Lehmann's bounds on two ¹A₁g levels of BeH₆⁸⁺ (centred octahedron, R = 1 bohr)

Two electrons move in the continuum around fixed nuclei: H(1) and H(2) are the poles of a regular octahedron and H(3), H(4), H(5) and H(6) go round its equator, all at a distance R from Be at its centre, where R = 1. In atomic units Ĥ = h₁ + h₂ + 1/r₁₂, with h = −∇²/2 − 4/r_Be − 1/r_H(1) − 1/r_H(2) − 1/r_H(3) − 1/r_H(4) − 1/r_H(5) − 1/r_H(6). Energies omit the nuclear repulsion, 6·4/1 + 12·1/1.4142 + 3·1/2 ≈ 33.985. The point group is Oh, with Be at (0, 0, 0) and H(1) at (0, 1.00, 0) and the others placed by symmetry. In the sector ¹A₁g (totally symmetric), the levels are E₀ ≤ E₁ ≤ …, with each multiplet counted once. Enclose the lowest few together.

Energy bounds are rounded outwards (lower ones and ρ down, upper ones up), and certified gaps are rounded up. The height above E₀ and its percentage come from the printed bounds.

The states of h below −2.2 are counted by the eigenvalues above 1 of its Birman–Schwinger kernel. Expanding that in 1995 Sturmians, with a bound on the rest, shows that eigenvalue number 31 is at most 0.966, so there are only 30: 4×a₁g + 4×t₁u + 2×eg + 2×t₂g + t₂u + a₂u. Gaussian orbitals |i⟩ approximate those, and eg + t₂g + t₁u + 2×a₁g more, marked °, allow for correlation. Bounds on their residuals prove h ≥ Σ eᵢ|i⟩⟨i| − 2.2(1 − P), where P projects on all 40. These are the main ones used below, with their radius about the centre of charge, their mean inverse distance from each kind of centre (which shows where they sit) and their e:

orbital | √⟨r²⟩ | ⟨1/r_Be⟩ | ⟨1/r_H(1)⟩ | e
1a₁g | 0.429 | 4.01 | 1.00 | −13.996
1t₁u | 0.975 | 1.30 | 0.95 | −7.385
2a₁g | 1.15 | 1.51 | 0.89 | −6.888
3a₁g | 2.1 | 0.79 | 0.55 | −3.696
4a₁g | 3.4 | 0.49 | 0.37 | −2.295
5a₁g° | 1.6 | 0.90 | 1.09 | −1.019
6a₁g° | 1.3 | 4.18 | 0.92 | 0.036

Without repulsion a configuration has its bare energy, the sum of its e. A state with an electron outside P is only known to lie above −13.996 − 2.2 = −16.196, a ceiling on every bound from these orbitals. Bazley's projection restores part of the repulsion: by Cauchy–Schwarz, 1/r₁₂ is at least the operator that is (Q r₁₂ Q)⁻¹ on a set Q of configurations and 0 elsewhere, so that replacement lowers every level.

Alone in Q, a configuration is lifted by 1/⟨r₁₂⟩, which is less than its true ⟨1/r₁₂⟩, while the others stay at their bare energies. The lowest few are:

sector | configuration | bare | ⟨r₁₂⟩ | bare + 1/⟨r₁₂⟩ | ⟨1/r₁₂⟩
¹A₁g | (1a₁g)² | −13.996 − 13.996 = −27.992 | 0.5429 | −26.15 | 2.51
¹A₁g | 1a₁g 2a₁g | −13.996 − 6.888 = −20.884 | 1.122 | −19.99 | 1.34
¹A₁g | 1a₁g 3a₁g | −13.996 − 3.696 = −17.692 | 2.046 | −17.20 | 0.712
¹A₁g | 1a₁g 4a₁g | −13.996 − 2.295 = −16.291 | 3.269 | −15.99 | 0.449
¹A₁g | 1a₁g 5a₁g° | −13.996 − 1.019 = −15.015 | 1.418 | −14.31 | 0.878
¹A₁g | (1t₁u)² | −7.385 − 7.385 = −14.770 | 1.225 | −13.95 | 1.20
¹A₁g | 1a₁g 6a₁g° | −13.996 + 0.036 = −13.960 | 0.9988 | −12.96 | 2.32

That projection supplies a ρ ≤ Eₙ. Take the lowest n Ritz functions ψ of K correlated Gaussians, with upper bounds λ and residuals r = (Ĥ − λ)ψ. If their matrix of (Ĥ − x)(Ĥ − ρ) has k negative eigenvalues, then at least k levels lie between x and ρ, so Eₙ₋ₖ > x. That is Lehmann's bound. Even with half its kinetic energy, h is certified to stay above −25. So with T the electrons' kinetic energy and any s > 0, Ĥ + c ≥ (T + s)/2 for c = 50 + s/2. Dividing the product by Ĥ + c gives a weighted bound, in which (ρ + c)μ takes the place of ‖r‖² when x is near λ, for a certified μ ≥ 2⟨r|(T + s)⁻¹|r⟩. For comparison, "one by one" estimates the gap from applying that to single functions from the top down, each taking as its ρ the better of the result for the level above and Bazley's bound on it.

¹A₁g has 6·7/2 (a₁g⊗a₁g) + 5·6/2 (t₁u⊗t₁u) + 3·4/2 (eg⊗eg) + 3·4/2 (t₂g⊗t₂g) + 1·2/2 (t₂u⊗t₂u) + 1·2/2 (a₂u⊗a₂u) = 50 configurations. With Q made from the lowest orbitals:

orbitals | size of Q | E₀ ≥ | E₁ ≥ | E₂ ≥
1 | 1 | −26.151 | −20.884 | −17.692
4 | 2 | −26.129 | −20.884 | −17.692
5 | 4 | −26.033 | −19.893 | −17.692
7 | 5 | −26.033 | −19.892 | −17.692
13 | 8 | −26.021 | −19.890 | −17.692
20 | 15 | −25.999 | −19.839 | −17.154
30 | 28 | −25.983 | −19.821 | −17.127
35 | 34 | −25.979 | −19.820 | −17.126
40 | 50 | −25.822 | −19.699 | −17.051

Take n = 2, ρ = −17.051, s = 10 and c = 55. In brackets is each Ritz value's gap to its weighted lower bound, with both rounded outwards:

K | λ₀ | λ₁ | seconds
2 | −24.425 (19.767) | −17.988 (14.276) | 0.8
4 | −25.345 (3.356) | −19.260 (7.980) | 2.0
8 | −25.568 (0.541) | −19.533 (2.279) | 5.4
16 | −25.621 (0.079) | −19.598 (0.317) | 18
32 | −25.6277 (0.0089) | −19.607 (0.043) | 56

At K = 32, the certified gaps compare with the estimates from the matrix's diagonal alone:

level | ‖r‖²/(ρ − λ) | unweighted gap | μ(ρ + c)/(ρ − λ) | weighted gap | one by one
E₀ | 12.8/8.5767 ≈ 1.5 | 1.7 | 0.00200·37.949/8.5767 ≈ 0.0088 | 0.0089 | 0.012
E₁ | 13.9/2.556 ≈ 5.4 | 5.3 | 0.00285·37.949/2.556 ≈ 0.042 | 0.043 | 0.042

level | leading configurations (uncertified) | best enclosure | height above E₀
E₀ | (1a₁g)² 98% | [−25.6366, −25.6277] | —
E₁ | 1a₁g 2a₁g 96% | [−19.650, −19.607] | [5.9777, 6.0296] (±0.43%)